Choosing moments to bound the energy of a 12-site piece of the triangular lattice in the extended Hubbard model

The sites, with one orbital each, lie on a triangular grid:

 1   2   3       4
   5   6       7   8
     9  10  11
              12

The 17 nearest-neighbour bonds are 1–2–3, 5–6, 7–8, 9–10–11–12, 1–5, 2–5, 2–6, 3–6, 4–7, 4–8, 5–9, 6–9, 6–10 and 7–11. The Hamiltonian is H = −t Σ hᵢⱼ + U Σ nᵢ↑nᵢ↓ + V Σ (nᵢ − 1)(nⱼ − 1), where hᵢⱼ = Σσ (c†ᵢσ cⱼσ + h.c.) hops along a bond. Here t = 1, U = 3 and V = 1 on the bonds, so energies are in units of t.

E₀ is the lowest energy of this finite lattice model with eight electrons. Which of 10 families of constraints raise a lower bound on it most?

Bounds are rounded outwards (lower ones down, upper ones up). Unless stated otherwise, gaps and percentages come from the printed numbers.

The one-electron levels are −3.470, −2.279, −1.541, −0.868, −0.618, 0.330, 0.773, 1, 1.253, 1.618, 1.646 and 2.156, so eight free electrons close a shell below a gap of 0.250, at a total of −16.32. With the interaction, the best determinant found, with Sᶻ = 1, gives E₀ ≤ −12.961, and a Lanczos vector of spin 1 over 245,025 determinants gives E₀ ≤ −13.432. Their difference, 0.471, serves as the correlation energy.

A ground state makes the matrix ⟨A†B⟩ positive semidefinite for A, B in any list of operators, and has ⟨A†(Σnᵢ − 8)⟩ = 0, so the least ⟨H⟩ under these conditions is a lower bound. The first list has 1, cᵢσ, nᵢ, nᵢ↑nᵢ↓, cᵢ↑cᵢ↓, the spins Sᵢ and their adjoints. Averaging over spin rotations and the symmetry (4↔8) leaves 413 unknown moments, and the bound is −16.697. No state has the optimal moments found. They make site 2 empty, single and double with probabilities p₀ = 0.078, p₁ = 0.922 and p₂ = 0.000, for which Cauchy–Schwarz limits √(⟨h₁₂⟩² + ⟨h₂₃⟩² + ⟨h₂₅⟩² + ⟨h₂₆⟩²) to √(8p₁)(√p₀ + √p₂) = 0.76, yet they have √(1.151² + 0.974² + 0.866² + 0.564²) = 1.83.

At site 7 the equations of motion are
  [c₇↑, H] = −c₄↑ − c₈↑ − c₁₁↑ + 3n₇↓c₇↑ + φc₇↑,
  [n₇↓c₇↑, H] = 3n₇↓c₇↑ + φn₇↓c₇↑ − (n₇↓c₄↑ − S⁻₇c₄↓ + c†₄↓c₇↑c₇↓) − (n₇↓c₈↑ − S⁻₇c₈↓ + c†₈↓c₇↑c₇↓) − (n₇↓c₁₁↑ − S⁻₇c₁₁↓ + c†₁₁↓c₇↑c₇↓),
where φ = (n₄ − 1) + (n₈ − 1) + (n₁₁ − 1) is the potential of the other sites.
They suggest some of these 10 candidates, each taken together with adjoints, spin-rotated images and i ↔ j:
- Hubbard operators: nᵢ↓cᵢ↑ on the 12 sites
- spin-flip hops: c†ᵢ↑cⱼ↓ on the 17 bonds
- triplet pairs: cᵢ↑cⱼ↑ on the 17 bonds
- spin-dressed electrons: Sᶻᵢcⱼ↑ + S⁻ᵢcⱼ↓ on the 17 bonds
- pair-dressed holes: c†ⱼ↓cᵢ↑cᵢ↓ on the 17 bonds
- spin-3/2 operators: S⁺ᵢcⱼ↓ on the 17 bonds
- distant pair dressings: c†ₖ↓cᵢ↑cᵢ↓ on the 16 pairs i, k two bonds apart
- distant pairs: cᵢσ cₖσ′ on the 16 pairs i, k two bonds apart
- two-site density matrices: ρ ⪰ 0 on the 17 bonds
- stationarity conditions: ⟨[H, A†B]⟩ = 0, true of any eigenstate, for A and B of the form cᵢ↑ or nᵢ↓cᵢ↑

Each round tries every candidate left. The table gives the share of the remaining gap that it closes, and the best is kept. A row ends when its family is kept, and too large means over 3500 moments. Nothing tried in round 5 reaches 2%, so we stop there. Figures for sets whose bounds aren't printed use unrounded values.

candidate | round 1 | round 2 | round 3 | round 4 | round 5
Hubbard operators | 25% | 19%
spin-flip hops | 4% | 1% | 0.3% | <0.1% | <0.1%
triplet pairs | 0% | 0% | 0% | 0% | 0%
spin-dressed electrons | 0% | 9% | 12%
pair-dressed holes | 21% | 10% | 3% | 4% | too large
spin-3/2 operators | 0% | 0.3% | <0.1% | 1% | 1%
distant pair dressings | 3% | 0.3% | 7% | 5%
distant pairs | 0% | 0% | <0.1% | <0.1% | 0.4%
two-site density matrices | 26%
stationarity conditions | 0% | 0% | 0% | 0% | 0%

round | added | moments | largest block | seconds for the kept set | E₀ ≥ | gap/correlation energy
1 | two-site density matrices | 460 | 22 | 0.2 | −15.845 | 512%
2 | Hubbard operators | 580 | 22 | 0.3 | −15.398 | 417%
3 | spin-dressed electrons | 1531 | 53 | 2.0 | −15.161 | 367%
4 | distant pair dressings | 3113 | 83 | 11 | −15.066 | 347%

The spin-dressed electrons work together with the two-site density matrices: they raise the bound by under 0.001 in round 1, but by 0.227 in round 2. Once the Hubbard operators are in, the gain from pair-dressed holes falls from 0.246 to 0.053. Leaving one family out of the final set multiplies its gap by 1.21 (two-site density matrices), 1.31 (Hubbard operators), 1.12 (spin-dressed electrons) and 1.06 (distant pair dressings).

Here are some uncertified moments of the optima found, beside the symmetry-averaged trial state's. Spin correlations are left out where the energy needn't fix them yet.

moment | round 1 | round 2 | round 4 | trial state
⟨n₁⟩ | 0.635 | 0.611 | 0.570 | 0.578
⟨n₂⟩ | 0.795 | 0.781 | 0.779 | 0.774
⟨n₃⟩ | 0.565 | 0.539 | 0.533 | 0.610
⟨n₄⟩ | 0.608 | 0.618 | 0.621 | 0.626
⟨n₅⟩ | 0.668 | 0.668 | 0.683 | 0.719
⟨n₁↑n₁↓⟩ | 0.008 | 0.021 | 0.033 | 0.039
⟨n₂↑n₂↓⟩ | 0.028 | 0.088 | 0.118 | 0.117
⟨n₃↑n₃↓⟩ | 0.0003 | 0.012 | 0.018 | 0.022
⟨n₄↑n₄↓⟩ | 0.036 | 0.046 | 0.058 | 0.061
⟨n₅↑n₅↓⟩ | 0.014 | 0.071 | 0.094 | 0.090
⟨h₁₂⟩ | 1.009 | 1.000 | 0.963 | 0.942
⟨h₁₅⟩ | 1.002 | 0.999 | 0.989 | 1.047
⟨h₂₃⟩ | 0.919 | 0.875 | 0.875 | 0.890
⟨h₂₅⟩ | 0.925 | 0.909 | 0.913 | 0.912
⟨h₂₆⟩ | 0.650 | 0.644 | 0.681 | 0.673
⟨S₁·S₂⟩ | – | – | −0.114 | −0.099
⟨S₁·S₅⟩ | – | – | −0.098 | −0.109
⟨S₂·S₃⟩ | – | – | −0.096 | −0.087
⟨S₂·S₅⟩ | – | – | −0.102 | −0.098

The mean occupations per one-electron orbital, each rounded on its own, are:

level | round 1 | round 2 | round 4 | trial state
−3.470 | 1.994 | 1.989 | 1.982 | 1.970
−2.279 | 1.993 | 1.978 | 1.971 | 1.953
−1.541 | 1.967 | 1.926 | 1.949 | 1.918
−0.868 | 1.101 | 1.175 | 1.133 | 1.010
−0.618 | 0.897 | 0.885 | 0.881 | 0.989
0.330 | 0.013 | 0.011 | 0.017 | 0.031
0.773 | 0.003 | 0.005 | 0.012 | 0.030
1.000 | 0.017 | 0.013 | 0.020 | 0.017
1.253 | 0.004 | 0.004 | 0.010 | 0.019
1.618 | 0.004 | 0.006 | 0.011 | 0.020
1.646 | 0.003 | 0.004 | 0.008 | 0.024
2.156 | 0.003 | 0.003 | 0.006 | 0.018

With the multipliers checked in interval arithmetic, the families kept give −15.066 ≤ E₀ ≤ −13.432. For other values of V, here is the bracket with the first list and Hubbard operators, and the share of it that one more family closes.

V | 0 | 0.375 | 0.75 | 1.5 | 3
E₀ ≤ | −13.343 | −13.284 | −13.334 | −13.846 | −18.498
E₀ ≥ | −14.187 | −14.704 | −15.353 | −17.256 | −24.623
spin-flip hops | 0% | 0.4% | 1% | 1% | 1%
triplet pairs | 0% | 0% | 0% | 0% | 0.4%
spin-dressed electrons | 65% | 33% | 18% | 6% | 5%
pair-dressed holes | 13% | 10% | 8% | 5% | 3%
spin-3/2 operators | 0% | 0% | 0% | 0% | 0%
distant pair dressings | 13% | 17% | 12% | 6% | 13%
distant pairs | 0% | <0.1% | 0.2% | 0.4% | 5%
two-site density matrices | 8% | 17% | 19% | 19% | 29%
stationarity conditions | 4% | 0% | 0% | 0% | 0%